Ising model on the Lieb lattice, with J₁, J₃, J₃′, J₃″ and h

The infinite Lieb lattice consists of the integer points (x, y) with no odd coordinate (type A) or one (type B), with metric R² = x² + y². Each site has a spin σ = ±1, and H = Σ J σᵢσⱼ − Σ h σᵢ, counting each pair once, with couplings labelled by symmetry class.

class | R² | example | pairs per site
1 | 1 | (0,0) to (1,0), A–B | 4/3
3 | 4 | (0,0) to (2,0), A–A | 2/3
3′ | 4 | (−1,0) to (1,0), B–B, a site at its midpoint | 2/3
3″ | 4 | (0,1) to (2,1), B–B, no site at its midpoint | 2/3

Bound the ground-state energy per site, E₀, for (J₁, J₃, J₃′, J₃″, h) = (3, 1, 1, 1, 10), (3, −2, 2, 2, 1), (4, 3, −1, 1, 1), (20, 5, 2, 11, 14), (4, 1, 2, 1, 1) and (8, 5, 4, −1, 6).

With spatial averages M = ⟨σ⟩ and C = ⟨σᵢσⱼ⟩, the energy per site is E = (4/3)J₁C₁ + (2/3)J₃C₃ + (2/3)J₃′C₃′ + (2/3)J₃″C₃″ − (1/3)hM_A − (2/3)hM_B. An inequality that holds in every state of a small cluster can be averaged over all the cluster's symmetry images. That makes it a linear constraint on these moments in any configuration, periodic or not. Below, a, b, c, … are the values on a cluster's sites, in order, and brackets give the classes of their pairs. Each step adds a constraint that the last optimum violates, and minimizes E again. The steps were picked from a wider search, with the final certificate known.

For (3, 1, 1, 1, 10), E = −(10/3)M_A − (20/3)M_B + 4C₁ + (2/3)C₃ + (2/3)C₃′ + (2/3)C₃″. Term by term, E ≥ −16 at the moments (M_A, M_B, C₁, C₃, C₃′, C₃″) = (1, 1, −1, −1, −1, −1).
On the pair a (0,0), b (1,0) [types AB; in class 1], L₁ = ⟨(1−a)(1−b)⟩ = 1 − M_A − M_B + C₁ ≥ 0. It was −2 at the last optimum; now linear programming gives E ≥ −28/3 at (−1, 1, −1, −1, −1, −1).
On (0,1), (2,1) [types BB; in class 3″], L₂ = ⟨(1−a)(1−b)⟩ = 1 − 2M_B + C₃″ ≥ 0. It was −2; now E ≥ −8 at (−1, 1, −1, −1, −1, 1).
On (−1,0), (1,0) [types BB; in class 3′], L₃ = ⟨(1−a)(1−b)⟩ = 1 − 2M_B + C₃′ ≥ 0. It was −2; now E ≥ −20/3 at (−1, 1, −1, −1, 1, 1).
On (0,0), (2,0) [types AA; in class 3], L₄ = ⟨(1+a)(1+b)⟩ = 1 + 2M_A + C₃ ≥ 0. It was −2; now E ≥ −6 at (0, 1, 0, −1, 1, 1).
The certificate is E + 6 = 4L₁ + (2/3)L₂ + (2/3)L₃ + (1/3)L₄ + (1/3)(1 + C₃), in which no term is negative. From above, a search of periodic cells suggests σ = −1 only where x + y ≡ 0 mod 4 (6-site √2×√2 cell). Per cell 4 of 8, 4 of 4, 0 of 4 and 0 of 4 pairs are antiparallel, which matches the optimum, so E₀ = −6.
Relative to the ordering energy (a uniformly random configuration’s energy minus this one’s), 6, the gap went 167%, 56%, 33%, 11%, 0, and dropping one constraint reopens it to 122% (L₁), 22% (L₂), 22% (L₃) or 11% (L₄). For general couplings the multipliers are 4J₁/3 on L₁, 2J₃″/3 on L₂, 2J₃′/3 on L₃, (4J₁ − h)/6 on L₄, (2h − 4J₁ − 4J₃′ − 4J₃″)/3 on (1 − M_B) and (4J₃ + h − 4J₁)/6 on (1 + C₃). Varying h alone, the proof holds for 10 ≤ h ≤ 12.

For (3, −2, 2, 2, 1), E = −(1/3)M_A − (2/3)M_B + 4C₁ − (4/3)C₃ + (4/3)C₃′ + (4/3)C₃″. With L₁ to L₄, E ≥ −8 at (0, 0, −1, 1, −1, −1).
On the straight row a (−1,0), b (0,0), c (1,0) [types BAB; ab, bc in class 1; ac in 3′], ⟨(a+b+c)²⟩ = 3 + 4C₁ + 2C₃′ ≥ 1, as the sum is odd, so L₅ = 1 + 2C₁ + C₃′ ≥ 0. It was −2; now E ≥ −16/3 at (0, 0, −1, 1, 1, −1).
On the rectangle a (2,0), b (0,0), c (0,1), d (2,1) [types AABB; bc, da in 1; ab in 3; cd in 3″], one of a = b, b ≠ c, c ≠ d, d ≠ a must fail. Their failure rates obey (1 − C₃)/2 + 2(1 + C₁)/2 + (1 + C₃″)/2 ≥ 1, or L₆ = 2 + 2C₁ − C₃ + C₃″ ≥ 0. It was −2; now E ≥ −13/3 at (1, 0, 0, 1, −1, −1).
The certificate is E + 13/3 = (1/3)L₁ + (1/6)L₂ + (4/3)L₅ + (1/2)L₆ + (5/6)(1 − C₃) + (2/3)(1 + C₃″). Take σ = −1 only where x + y ≡ 1 mod 4 (6-site √2×√2 cell). Per cell 4 of 8, 0 of 4, 4 of 4 and 4 of 4 pairs are antiparallel, which matches the optimum, so E₀ = −13/3.
Relative to the ordering energy, 13/3, the gap went 85%, 23%, 0, and dropping one constraint reopens it to 23% (L₅) or 23% (L₆). Dropping just L₁ or L₂ costs nothing. The simpler choice of σ = −1 on type A and σ = +1 on type B has moments (−1, 1, −1, 1, 1, 1), so the certificate's nonzero term is 1 + C₃″ = 2, and it lies (2/3)·2 = 4/3 above the lower bound.

For (4, 3, −1, 1, 1), E = −(1/3)M_A − (2/3)M_B + (16/3)C₁ + 2C₃ − (2/3)C₃′ + (2/3)C₃″. With L₁ to L₆, E ≥ −26/3 at (0, 0, −1, −1, 1, −1).
On (0,0), (1,0), (2,0) [types ABA; ab, bc in 1; ac in 3], (a+b+c)² ≥ 1 gives L₇ = 1 + 2C₁ + C₃ ≥ 0. It was −2; now E ≥ −25/6 at (1/2, 0, −1/2, 0, 1, −1).
The certificate is E + 25/6 = (1/3)L₁ + (1/6)L₂ + (1/4)L₆ + (9/4)L₇ + (2/3)(1 − C₃′) + (1/4)(1 + C₃″). Take σ = −1 only at (0,0), (2,1), (1,2), (3,2), (2,3), with periods (4,0), (0,4) (12-site 2×2 cell). Per cell 12 of 16, 4 of 8, 0 of 8 and 8 of 8 pairs are antiparallel, which matches the optimum, so E₀ = −25/6.
Relative to the ordering energy, 25/6, the gap went 108%, 0, and dropping one constraint reopens it to 4.0% (L₁), 8.0% (L₂), 12% (L₆) or 108% (L₇). As M_B = −(1/2)L₂ + (1/2)(1 + C₃″), any configuration within ε of E₀ has −3ε ≤ M_B ≤ 2ε.

For (20, 5, 2, 11, 14), E = −(14/3)M_A − (28/3)M_B + (80/3)C₁ + (10/3)C₃ + (4/3)C₃′ + (22/3)C₃″. With L₁ to L₇, E ≥ −23 at (1/2, 0, −1/2, 0, 0, −1).
On a (0,−1), b (−1,0), c (0,0), d (1,0), e (2,1), f (1,2) [types BBABBB; ac, bc, cd in 1; ab, ad, de, ef in a further class 2, with R² = 2; bd in 3′; df in 3″; ce, cf in a further class 4, with R² = 5; ae, bf in a further class 5, with R² = 8; af, be in a further class 7, with R² = 10], ⟨(a+b+2c+2d−e+f−1)²⟩ = 13 − 4M_A − 8M_B + 16C₁ + 4C₃′ + 4C₃″ ≥ 1, so L₈ = 3 − M_A − 2M_B + 4C₁ + C₃′ + C₃″ ≥ 0. It was −1/2; now E ≥ −67/3 at (1/2, 0, −1/2, 0, 1/2, −1).
The certificate is E + 67/3 = (10/3)L₁ + (5/3)L₂ + (17/6)L₆ + (37/6)L₇ + (4/3)L₈ + (3/2)(1 + C₃″). Take σ = −1 only at (0,0), (2,1), (1,2), (3,2), (0,3), with periods (4,0), (2,4) (12-site cell). Per cell 12 of 16, 4 of 8, 2 of 8 and 8 of 8 pairs are antiparallel, which matches the optimum, so E₀ = −67/3.
Relative to the ordering energy, 67/3, the gap went 3.0%, 0, and dropping one constraint reopens it to 7.5% (L₁), 7.5% (L₂), 10% (L₆), 40% (L₇) or 3.0% (L₈). For general couplings the multipliers are (h − 2J₃′)/3 on L₁, (h − 2J₃′)/6 on L₂, (4J₁ − 4J₃ − 6J₃′ − h)/12 on L₆, (4J₁ + 4J₃ − 6J₃′ − h)/12 on L₇, 2J₃′/3 on L₈ and (4J₃ + 2J₃′ + 8J₃″ − 4J₁ − h)/12 on (1 + C₃″). Varying J₃″ alone, the proof holds for J₃″ ≥ 35/4. Below 35/4 the structure is beaten by σ = −1 on type A and σ = +1 on type B, with moments (−1, 1, −1, 1, 1, 1).

For (4, 1, 2, 1, 1), E = −(1/3)M_A − (2/3)M_B + (16/3)C₁ + (2/3)C₃ + (4/3)C₃′ + (2/3)C₃″. With L₁ to L₈, E ≥ −10/3 at (1, −1/2, −1/2, 0, 0, −1).
The certificate is E + 10/3 = L₅ + (1/6)L₆ + (5/6)L₇ + (1/3)L₈ + (1/6)(1 + C₃″). Take σ = −1 only at (0,0), (2,0), (0,1), (1,2), (3,2), (2,3), with periods (4,0), (0,4) (12-site 2×2 cell). Per cell 12 of 16, 4 of 8, 4 of 8 and 8 of 8 pairs are antiparallel, and the moments are (0, 0, −1/2, 0, 0, −1), so E₀ = −10/3.
Relative to the ordering energy, 10/3, dropping one constraint reopens the gap to 50% (L₅), 10% (L₆), 50% (L₇) or 5.0% (L₈). The simpler choice of σ = −1 only where x − y ≡ 0 mod 3 (9-site cell) has moments (1/3, 1/3, −1/3, −1/3, −1/3, −1/3), so the certificate's nonzero terms are L₆ = 4/3 and 1 + C₃″ = 2/3, and it lies (1/6)·(4/3) + (1/6)·(2/3) = 1/3 above the lower bound.

For (8, 5, 4, −1, 6), E = −2M_A − 4M_B + (32/3)C₁ + (10/3)C₃ + (8/3)C₃′ − (2/3)C₃″. With L₁ to L₈, E ≥ −26/3 at (1, 0, 0, −1, −1, 1).
On the sites of L₄, L₉ = ⟨(1−a)(1−b)⟩ = 1 − 2M_A + C₃ ≥ 0. It was −2; now E ≥ −74/9 at (1/3, 1/3, −1/3, −1/3, −1/3, 1).
On (0,0), (0,1), (2,1) [types ABB; ab in 1; bc in 3″; ac in 4], (a+b−c)² ≥ 1 gives 1 + C₁ − C₃″ − C₄ ≥ 0. On a (−1,0), b (0,0), c (1,0), d (0,2) [types BABA; ab, bc in 1; bd in 3; ac in 3′; ad, cd in 4], ⟨(a+b+c+d−1)²⟩ = 5 − 4M_A − 4M_B + 4C₁ + 2C₃ + 2C₃′ + 4C₄ ≥ 1, so 2 − 2M_A − 2M_B + 2C₁ + C₃ + C₃′ + 2C₄ ≥ 0. Adding these two with weights 2 and 1 cancels C₄ and leaves L₁₀ = 4 − 2M_A − 2M_B + 4C₁ + C₃ + C₃′ − 2C₃″ ≥ 0. It was −4/3; now E ≥ −70/9 at (1/3, 1/3, −1/3, −1/3, −1/3, 1/3).
On a cluster of 17 sites, optimized weights (not listed), checked on all 2¹⁷ states, give L₁₁ = 30 − 22M_A − 17M_B + 37C₁ + 10C₃ + 8C₃′ − 6C₃″ ≥ 0. It was −10/3; now E ≥ −23/3 at (0, 1/2, −1/2, 0, 0, 1/2).
The certificate is E + 23/3 = (4/5)L₁ + (13/12)L₃ + (13/12)L₅ + (83/30)L₇ + (7/30)L₁₀ + (1/30)L₁₁. Take σ = −1 only at (0,−2), (2,−1), (−2,0), (0,0), (3,0), (−1,2), (2,2), (0,3), with periods (4,4), (4,−4) (24-site 2√2×2√2 cell). Per cell 24 of 32, 8 of 16, 8 of 16 and 4 of 16 pairs are antiparallel, which matches the optimum, so E₀ = −23/3.
Relative to the ordering energy, 23/3, the gap went 13%, 7.2%, 1.4%, 0, and dropping one constraint reopens it to 1.9% (L₁), 14% (L₃), 13% (L₅), 26% (L₇), 2.3% (L₁₀) or 1.4% (L₁₁). As C₁ = −1/2 + (4/5)L₁ − (1/8)L₃ + (3/8)L₅ + (7/20)L₇ + (3/20)L₁₀ − (1/20)L₁₁, any configuration within ε of E₀ has −1/2 − (3/2)ε ≤ C₁ ≤ −1/2 + ε.

The searches whose results were kept took 1 s.